Delsarte–Yudin and Cohn–Woo three-point bounds for 64 particles on the sphere S⁷ with the image-screened repulsion 1/r − 1/√(r² + 0.36)

N = 64 classical particles lie on the unit sphere in ℝ⁸, and r is the chord between two. The energy E sums 1/r − 1/√(r² + 0.36) over all 2016 pairs, and E₀ is its minimum.

Bounds are rounded outwards (lower ones down, upper ones up). The percentages that pairs and triples leave or close come from the printed bounds.

Write 1/r − 1/√(r² + 0.36) as f(t), with t = x·y = 1 − r²/2. The zonal polynomials of S⁷ are P₁ = t, P₂ = (8t² − 1)/7, P₃ = (10t³ − 3t)/7, P₄ = (40t⁴ − 20t² + 1)/21, P₅ = (56t⁵ − 40t³ + 5t)/21, … By the addition theorem, each structure factor S_k = 1 + (1/32) Σ_pairs P_k(t) is a sum of squares. For h = Σ c_k P_k,
E = 2048 c₀ − 32 h(1) + Σ_pairs (f − h) + 32 Σ_(k≥1) c_k S_k,
so E₀ ≥ 2048 c₀ − 32 h(1) if h ≤ f and c₁, c₂, … ≥ 0.

Where should h touch f? The uniform moments are ⟨t^j⟩ = 0, 1/8, 0, 3/80, 0, … If S₁ to S_m vanished, a particle's 63 partners would have Σ t^j = 64⟨t^j⟩ − 1 = −1, 7, −1, 7/5, −1, … up to j = m. Rule m, the Gauss or Radau quadrature for these sums, puts w partners at each root t of a polynomial. As f's derivatives are nonnegative, its Hermite interpolant there is an h ≤ f. Each has c_k ≥ 0, and proves E₀ ≥ 32 Σ w f. The last column is the rule's own 1 + Σ w P_(m+1)(t), which no real configuration can make negative. All entries are calculated from the unrounded t and w.
m | polynomial | t (w) | f(t) | lower bound | S_(m+1)
1 | 63t + 1 | −0.016 (63) | 0.05495 | 110.7 | −8.0
2 | (t + 1)(31t − 3) | −1 (6.47), 3/31 (56.53) | 0.02109, 0.06462 | 121.2 | −7.7
3 | 55t² + 7t − 6 | −2/5 (27.03), 3/11 (35.97) | 0.03507, 0.08679 | 130.24 | −0.97
4 | (t + 1)(30t² + t − 3) | −1 (0.77), −1/3 (29.84), 3/10 (32.39) | 0.02109, 0.03757, 0.09138 | 131.102 | 0.50
At m = 5, 50t³ + 70t² − t − 7 has a root outside (−1, 1). Rule 4 has S₆ = 3.2, S₇ = 0.037, S₈ = 0.97, S₉ = 0.33, S₁₀ = 2.1, and nothing negative up to k = 18, so by duality those degrees add nothing.

For an explicit h of degree 4, round the nodes to −1, −0.3, −0.3, 0.3, 0.3 (doubled where h is tangent). Calculated unrounded and shown to 6 decimals, f's divided differences are
order 0: 0.021087, 0.038935, 0.038935, 0.091376, 0.091376
order 1: 0.025498, 0.042164, 0.087401, 0.175398
order 2: 0.023809, 0.075394, 0.146663
order 3: 0.039681, 0.118781
order 4: 0.060846
h = 0.021087 + 0.025498(t + 1) + 0.023809(t + 1)(t + 0.3) + 0.039681(t + 1)(t + 0.3)² + 0.060846(t + 1)(t + 0.3)²(t − 0.3)
= 0.055656 + 0.07671t + 0.100076t² + 0.118781t³ + 0.060846t⁴
= 0.070447 + 0.112345 P₁ + 0.114187 P₂ + 0.083147 P₃ + 0.031944 P₄.
Here f − h = (t + 1)(t + 0.3)²(t − 0.3)² f⁽⁵⁾(ξ)/120 ≥ 0, h(1) = 0.41207 and E₀ ≥ 131.08.

Could real particles follow rule 4? Call its shells A, B, C. The polynomials ℓ_a = Σ ℓ_ak P_k that are 1 on shell a and 0 on the others are 0.0288 + 0.0385 P₁ + 1.0096 P₂, 0.4145 − 1.6579 P₁ − 2.0724 P₂, 0.5567 + 1.6194 P₁ + 1.0628 P₂. Sums of their products would be uniform averages, so a pair in shell c, at t, would carry 64 Σ ℓ_ak ℓ_bk P_k(t)/n_k − ℓ_a(1)δ_bc − ℓ_b(1)δ_ac triangles with the other sides a and b, where n_k = 1, 8, 35 counts harmonics. The table uses the unrounded t and ℓ, and takes each triangle on one of its sides.
ab on c | Gram determinant | count
AA on A | −4 | −0.249
AB on A | −1.778 | 0.765
AC on A | −0.49 | −0.747
BB on A | −0.444 | −3.141
BC on A | −0.001 | 32.218
CC on A | −0.36 | 0.918
BB on B | 0.593 | 10.172
BC on B | 0.754 | 18.751
CC on B | 0.649 | 12.807
CC on C | 0.784 | 19.567
The count is negative for AA on A, AC on A and BB on A. The count is positive, although a negative determinant forbids the triangle, for AB on A, BC on A and CC on A.

For three distinct particles x, y, z let u = x·y, v = x·z, p = y·z − uv and q = (1 − u²)(1 − v²). The zonal polynomials of the azimuths about x become Q₀ = 1, Q₁ = p, Q₂ = (7p² − q)/6, Q₃ = (3p³ − pq)/2, Q₄ = (33p⁴ − 18p²q + q²)/16, Q₅ = (143p⁵ − 110p³q + 15pq²)/48, … Averaged over triples, M_k[i, j] = 62⟨u^i v^j Q_k⟩ + ⟨u^(i+j) (1 − u²)^k⟩ is positive semidefinite, by the same addition theorem, and the Gram determinant requires q ≥ p². A semidefinite program adds this up to total degree D, and interval arithmetic verifies its bound.
D | moments | nearest shells t (w) with w > 0.06, uncertified | lower bound | seconds
8 | 40 | −1 (0.7), −0.8 (0.1), −0.33 (29.8), 0.3 (32.3) | 131.136 | 0.4
10 | 66 | −1 (0.6), −0.86 (0.4), −0.34 (26.4), −0.23 (3.6), 0.3 (31.9) | 131.183 | 1.3
12 | 101 | …, −0.85 (0.1), −0.57 (1.9), −0.31 (28.3), 0.11 (0.9), 0.31 (31.1) | 131.213 | 4.3
14 | 146 | …, −0.59 (1.4), −0.32 (27.7), −0.15 (1.2), 0.14 (1.6), 0.31 (30.4) | 131.232 | 10
16 | 203 | …, −0.43 (1.8), −0.31 (27.1), 0.1 (0.5), 0.23 (4), 0.31 (27.6) | 131.235 | 24

The best of 1000 numerical descents has, numerically, 16 kinds of site, with t from −0.989 to 0.433. Its verified energy gives 131.235 ≤ E₀ ≤ 131.512. Random positions average 151.14, so the correlation energy (the amount that the upper bound saves) is 19.63. Pairs alone leave 2.1% of the correlation energy. Triples close 8.3% of that at D = 8, 19.8% at D = 10, 27.1% at D = 12, 31.7% at D = 14 and 32.4% at D = 16, leaving 1.4%.

At D = 10 the gain over pairs (uncertified) falls to 83% without M₀, 19% without M₁, 45% without M₂ and 33% without M₃. It stays above 95% without any one of q ≥ p², M₄ and M₅. At D = 16, S₁ to S₆ are 0, 0.00049, 0, 0.051, 0.56, 3.0 in the relaxed optimum (where 0 means under 10⁻⁴) and 3.3×10⁻⁵, 0.0050, 0.010, 0.17, 0.49, 2.9 in the trial. On the trial, the certificate's slack comes from penalized triangles (34%), M₃ (30%), M₂ (19%), M₁ (8%), M₄ (6%) and smaller terms (3%). No pair's slack can exceed the gap, so interval bounds on it show that a ground state has every r ≥ 0.32.